Temple and Schur bounds for Fe₄ as a cubane

Site 1 is Fe²⁺ (s = 2); sites 2, 3, 4 are Fe³⁺ (s = 5/2). H = Σ J Sᵢ·Sⱼ over 6 bonds (model values, cm⁻¹):
J = 70 on 2–3
J = 60 on 2–4, 3–4
J = 11 on 1–4
J = 10 on 1–2, 1–3
Bound E(S), the lowest energy of total spin S, and find the ground state's spin.

Bounds are rounded outwards (lower ones down, upper ones up), and the squared elements w and the terms of Schur's sum are rounded up. Errors and differences come from the printed numbers.

With S(…) summing spins, H is H₀ = 70 S₂·S₃ + 60 S(2,3)·S₄ + 10 S₁·S(2,3,4) plus V = S₁·S₄. If S(2,3) and S(2,3,4) have spins a and b, H₀ has Kambe's levels ε = 5 a(a+1) + 25 b(b+1) + 5 S(S+1) − 905. Also S₁·S₄ ≥ −2×(5/2 + 1) = −7.

By Weyl, a sector's nth level is at least its nth ε − 7; ρ is this bound for n = 2. Its first Kambe state has ⟨H⟩ = η ≥ E, where each bond of V adds J × projection factors × the dot product of the groups it joins. V's squared elements w to other states follow from 6j symbols, and only nonzero ones are listed. Temple gives E ≥ η − Σw/(ρ − η) if η < ρ. The Schur complement gives E ≥ L if L < ρ and Σ w/(ε − 7 − L) ≤ η − L.

S = 3/2, 17 multiplets: (a, b) = (2, 1/2) at ε = −837.5, (3, 1/2) at −807.5, (1, 3/2) at −782.5, (2, 3/2) at −762.5, …
  η = −837.5 + 1×(7/3)×(−3/2) = −841, and ρ = −814.5.
  To (2, 3/2) at −762.5: w = 7
  Temple: E ≥ −841 − 7/26.5 ≥ −841.2642.
  Schur: L = −841.0978 works, as 7/71.5978 ≤ 0.09777 ≤ 0.0978.

S = 5/2, 21 multiplets: (a, b) = (2, 1/2) at ε = −812.5, (3, 1/2) at −782.5, (1, 3/2) at −757.5, (2, 3/2) at −737.5, …
  η = −812.5 + 1×(7/3) = −4861/6, between −810.16667 and −810.16666, and ρ = −789.5.
  To (2, 3/2) at −737.5: w < 10.89
  Temple: E ≥ −810.16667 − 10.89/20.66666 ≥ −810.6937.
  Schur: L = −810.3321 works, as 10.89/65.8321 ≤ 0.16543 ≤ 0.16543.

Diagonalization certifies −841.092146 ≤ E(3/2) ≤ −841.092145. Errors from that upper end, relative to η − E ≈ −841 + 841.092145 = 0.092145, with Schur and Ritz keeping the lowest Kambe states exactly:
  Weyl: ≥ −844.5 (3698%)
  Temple: ≥ −841.2642 (187%)
  1 to 3 states: ≥ −841.0978 (6.1%), ≤ −841 (100%)
  5 states: ≥ −841.092146 (<0.01%), ≤ −841.092114 (0.034%)

For other spins Weyl gives E(1/2) ≥ −804.5 from (1, 3/2), E(7/2) ≥ −729.5 from (1, 3/2), E(9/2) ≥ −569.5 from (0, 5/2), and no less for the rest. So S = 3/2 is lowest, by between −810.3321 + 841.092145 = 30.760045 and −810.16666 + 841.092146 = 30.925486 cm⁻¹.